Free energy of the Blume–Capel model on the square lattice

The infinite square lattice has a site at each integer (x,y). Bonds join sites that differ by (1,0) or (0,1). Each site has a spin σ = +1, 0 or −1. The Boltzmann weight has a factor (1/2)^(σᵢσⱼ) for each bond. Bound κ = lim Z^(1/N), where Z sums these weights on a rectangle of N sites with free boundaries. The free energy per site is −kT ln κ.

Bounds are rounded outwards (lower ones down, upper ones up), and the gaps between them come from the printed numbers.

Let λₙ and μₙ be the growth factors of Z per row on an open strip and on a cylinder, with rows of n sites. Building Z column by column instead uses a matrix S that is symmetric, because the weights are mirror symmetric. Rayleigh's principle for S, with half of a strip as trial vector, gives κ^(n−m) ≥ λₙ/λₘ for odd m < n, and tr Sⁿ gives κⁿ ≤ μₙ for even n (Calkin–Wilf).

Each growth factor is the top eigenvalue of a transfer matrix T. Rows equivalent under spatial symmetry or exchanging + with − form one class. Entry (i, j) sums the weights of all rows of class j that can follow one of class i.

Strip of 1, on +, 0: 2T = [5 2; 4 2], so λ₁ = (7 + √41)/4 ≈ 3.3508.
Strip of 2, on ++, +0, +−, 00: 8T = [17 40 32 8; 10 36 40 8; 8 40 68 8; 8 32 32 8] maps (32, 32, 44, 27) to (3448, 3448, 4744, 2904), so 2904/27 ≤ 8λ₂ ≤ 4744/44. Numerically, λ₂ ≈ 13.472.
Cylinder of 2, joined both ways round, on ++, +0, +−, 00: 16T = [17 80 128 16; 10 72 160 16; 8 80 272 16; 8 64 128 16] maps (26, 29, 44, 24) to (8778, 9772, 14880, 8080), so 8080/24 ≤ 16μ₂ ≤ 14880/44. Numerically, μ₂ ≈ 21.120.
Strip of 3, on +++, ++0, ++−, +0+, +00, +0−, +−+, +−0, 0+0, 000: 32T = [65 136 160 136 160 64 320 256 80 32; 34 108 200 80 144 80 256 288 80 32; 20 100 340 64 160 136 320 400 80 32; 34 80 128 136 160 64 544 320 64 32; 20 72 160 80 144 80 320 288 64 32; 16 80 272 64 160 136 256 320 64 32; 20 64 160 136 160 64 1040 544 80 32; 16 72 200 80 144 80 544 432 80 32; 20 80 160 64 128 64 320 320 80 32; 16 64 128 64 128 64 256 256 64 32] maps (13, 12, 15, 16, 12, 13, 25, 17, 12, 10) to (23437, 21362, 27352, 28378, 21556, 22888, 44884, 30344, 21732, 18128), so 22888/13 ≤ 32λ₃ ≤ 27352/15. Numerically, λ₃ ≈ 56.052.
Cylinder of 3, on +++, ++0, ++−, +00, +0−, 000: 64T = [65 408 960 480 768 64; 34 296 1056 448 896 64; 20 264 1680 480 1344 64; 20 224 960 416 896 64; 16 224 1344 448 1184 64; 16 192 768 384 768 64] maps (26, 27, 38, 25, 32, 21) to (87106, 90220, 127840, 83464, 107968, 70304), so 83464/25 ≤ 64μ₃ ≤ 107968/32. Numerically, μ₃ ≈ 52.551.

Each eigenvalue lies between a Rayleigh quotient and the largest ratio (Tv)ᵢ/vᵢ of a positive vector (Collatz–Wielandt), and what follows uses those enclosures unrounded, or the exact values. The table takes the best m, and gives the least gap so far in ln κ over the estimated entropy, Δ ≈ 0.36 per site.
n | m | κ ≥ | κ ≤ | gap/Δ | time
2 | 1 | 4.0206 | 4.5957 | 37% | <0.01 s
3 | 1 | 4.0899 | – | 32% | <0.01 s
4 | 3 | 4.2191 | 4.3667 | 9.6% | <0.01 s
5 | 3 | 4.2358 | – | 8.5% | <0.01 s
6 | 5 | 4.2748 | 4.3391 | 4.1% | 0.01 s
7 | 5 | 4.2825 | – | 3.6% | 0.01 s
8 | 7 | 4.3014 | 4.3328 | 2.0% | 0.1 s
9 | 7 | 4.3054 | – | 1.8% | 0.1 s
10 | 9 | 4.3153 | 4.3309 | 1.0% | 0.9 s
11 | 9 | 4.3174 | – | 0.87% | 1 s
12 | 11 | 4.3226 | 4.3303 | 0.49% | 15 s

Parity matters here: μ₃^(1/3) = 3.746 is below κ.

Altogether 1.4638 ≤ ln κ ≤ 1.4657. With all weights raised to the powers 1 ∓ 0.1, μ₁₂ gives κ ≤ 3.9025 and κ ≤ 4.8641. As ln κ is convex in that power, chords to κ ≥ 4.3226 bound its slope, the mean log weight per site: 1.02 ≤ ⟨ln w⟩ ≤ 1.19. So the entropy has 0.27 ≤ ln κ − ⟨ln w⟩ ≤ 0.45.